First hole band in a continuum model of twisted bilayer MoSe₂ at 3°, with a 20 meV bias

Take a moiré period of 6.3 nm and a mass of 0.6 mₑ, rounded so that a wave p = (h, j), in reciprocal vectors 60° apart, costs 84|p|² = 84(h² + hj + j²) meV. Summing over g = (1, 0), (−1, 1), (0, −1), and with illustrative couplings, one valley's holes see −42 Σ cos(g·r + 128°) + 10 in layer 1 and −42 Σ cos(g·r − 128°) − 10 in layer 2. Tunnelling out of layer 2 multiplies by −18 Σ exp(iq·r), over q = (−1/3, −1/3), (2/3, −1/3), (−1/3, 2/3). Bloch vector k has p = k + G + K in layer 1 and k + G − K in layer 2, with K = (1/3, 1/3). G is any reciprocal vector. With bands E₁(k) ≤ E₂(k) ≤ …, bound the first one's width W and the gap Δ = min E₂ − max E₁, and test whether the band is topological.

Bounds not marked as approximate are rounded outwards (lower ones down, upper ones up), scaled squared distances up and margins down. Percentages and bounds on W and Δ come from the printed numbers.

The potential is at least −134.8 and the tunnelling at most 54 in norm, so H ≥ 84|p|² − 188.8. Using that on the waves beyond a cutoff, in the Schur complement, gives a lower matrix to set against Ritz's. At Γ and ±K, combine each wave with its turns by 120°, which takes (1, 0) to (−1, 1), and by 240°, weighted by 1, ωᵐ and ω²ᵐ, with ω = exp(2πi/3). H conserves this rotation index m, and the waves with |p|² ≤ 1/3 give these small matrices:

k | m | layer: diagonal entry | size of coupling | lowest level ≤ | with more waves
Γ | 0 | 1: 28 + 10 − 42 cos 128° ≈ 63.86; 2: 28 − 10 − 42 cos 128° ≈ 43.86 | 36 | 16.50 | [8.80, 8.81]
Γ | 1 | 1: 28 + 10 − 42 cos 248° ≈ 53.733; 2: 28 − 10 − 42 cos 248° ≈ 33.733 | 18 | 23.15 | [5.85, 5.86]
Γ | 2 | 1: 28 + 10 − 42 cos 8° ≈ −3.59; 2: 28 − 10 − 42 cos 8° ≈ −23.59 | 18 | −34.18 | [−46.92, −46.91]
K | 0 | 1: 28 + 10 − 42 cos 128° ≈ 63.86; 2: −10 | 18√3 | −21.40 | [−50.35, −50.34]
K | 1 | 1: 28 + 10 − 42 cos 8° ≈ −3.59 | – | −3.59 | [−26.32, −26.31]
K | 2 | 1: 28 + 10 − 42 cos 248° ≈ 53.733 | – | 53.74 | [21.77, 21.78]
−K | 0 | 1: 10; 2: 28 − 10 − 42 cos 128° ≈ 43.86 | 18√3 | −8.54 | [−32.68, −32.67]
−K | 1 | 2: 28 − 10 − 42 cos 8° ≈ −23.59 | – | −23.59 | [−45.53, −45.52]
−K | 2 | 2: 28 − 10 − 42 cos 248° ≈ 33.733 | – | 33.74 | [12.47, 12.48]

In the whole zone |k| ≤ 1/√3, and one lower matrix serves for all levels below −22 if the omitted waves lie higher:

waves | omitted waves at least | upper − lower for E₁ and E₂ at the corners
24 | 84(√(13/3) − 1/√3)² − 188.8 ≈ 1 | up to about 33
42 | 84(√(19/3) − 1/√3)² − 188.8 ≈ 127 | up to about 0.53
72 | 84(√(31/3) − 1/√3)² − 188.8 ≈ 395 | up to about 0.0054
108 | 84(√(49/3) − 1/√3)² − 188.8 ≈ 819 | up to about 2.0×10⁻⁵

The rotations and a mirror with complex conjugation leave 1/6 of the zone, a triangle with corners Γ = (0, 0), K′ = (2/3, −1/3) and K = (1/3, 1/3) (K′ is equivalent to −K). Cut it into cells, and let μ ≤ E₁ be the lower matrix's least eigenvalue. For any point c, μ − 84|k − c|² is concave in k, so its least value at the corners bounds the whole cell. With rounded entries, four triangles give E₁ ≥ −54.24:

corners | μ there | c | 84 × squared distance to c | least difference
Γ, (1/3, −1/6), (1/6, 1/6) | −46.92, −46.85, −48.44 | (0.16, 0.04) | 2.83, 3.11, 1.43 | −49.96
(1/6, 1/6), (1/3, −1/6), K | −48.44, −46.85, −50.35 | (0.33, 0.12) | 1.79, 6.83, 3.89 | −54.24
(1/3, −1/6), (1/2, 0), K | −46.85, −48.12, −50.35 | (0.33, 0.12) | 6.83, 1.93, 3.89 | −54.24
(1/3, −1/6), K′, (1/2, 0) | −46.85, −45.53, −48.12 | (0.47, −0.11) | 2.49, 3.75, 1.37 | −49.49

From above, freeze each cell's lowest state at its centre. Its energy is convex in k, so the corners prove E₁ ≤ −40.68:

corners | frozen state's energy there
Γ, (1/3, −1/6), K | −40.68, −43.42, −40.77
(1/3, −1/6), (1/2, 0), (1/3, 1/12) | −43.55, −46.81, −47.97
(1/3, −1/6), K′, (1/2, 0) | −44.35, −42.60, −45.21
(1/3, 1/12), (1/2, 0), K | −48.08, −47.06, −48.59

E₂ is bounded from below like E₁, after adding to the lower matrix a large multiple of the projector on the centre's lowest state, which has rank one. Conversely, E₁ ≤ −50.34157 at K, E₁ ≥ −45.52336 at −K and E₂ ≤ −32.67441 at −K, so Δ ≤ 12.84895 and W ≥ 4.81821. The slack is the distance to that, as a share of it. Now bisect the worst cell repeatedly, each half keeping its parent's bound if that is better. Here the corner values and distances aren't rounded.

triangles, at most | min E₁ ≥ | max E₁ ≤ | min E₂ ≥ | W ≤ | slack | time
4 | −53.99 | −40.68 | −33.32 | 13.31 | 176% | 0.3 s
16 | −50.38 | −45.03 | −32.68 | 5.35 | 11% | 1.1 s
64 | −50.34159 | −45.52320 | −32.67518 | 4.81839 | 0.0037% | 3.1 s

So 4.81821 ≤ W ≤ 4.81839 and 12.84802 ≤ Δ ≤ 12.84895 meV. The band is isolated, with Δ/W ≥ 2.6, and has m = 2, 0 and 1 at Γ, K and −K. Up to sign, their sum is the Chern number modulo 3, so that is a multiple of 3, perhaps zero.

As the phase varies from its 128°, these are the lowest state's m and the least margin by which it lies below the next:

phase | Γ | K | −K
10° | 0, by 77 | 0, by 89 | 0, by 83
40° | 0, by 55 | 0, by 74 | 0, by 61
70° | 0, by 8.6 | 0, by 41 | 0, by 17
100° | 2, by 23 | 0, by 25 | 1, by 9.4
130° | 2, by 23 | 0, by 24 | 1, by 12
160° | 2, by 25 | 0, by 27 | 1, by 7.4

So bands 1 and 2 touch at Γ and −K between 70 and 100°.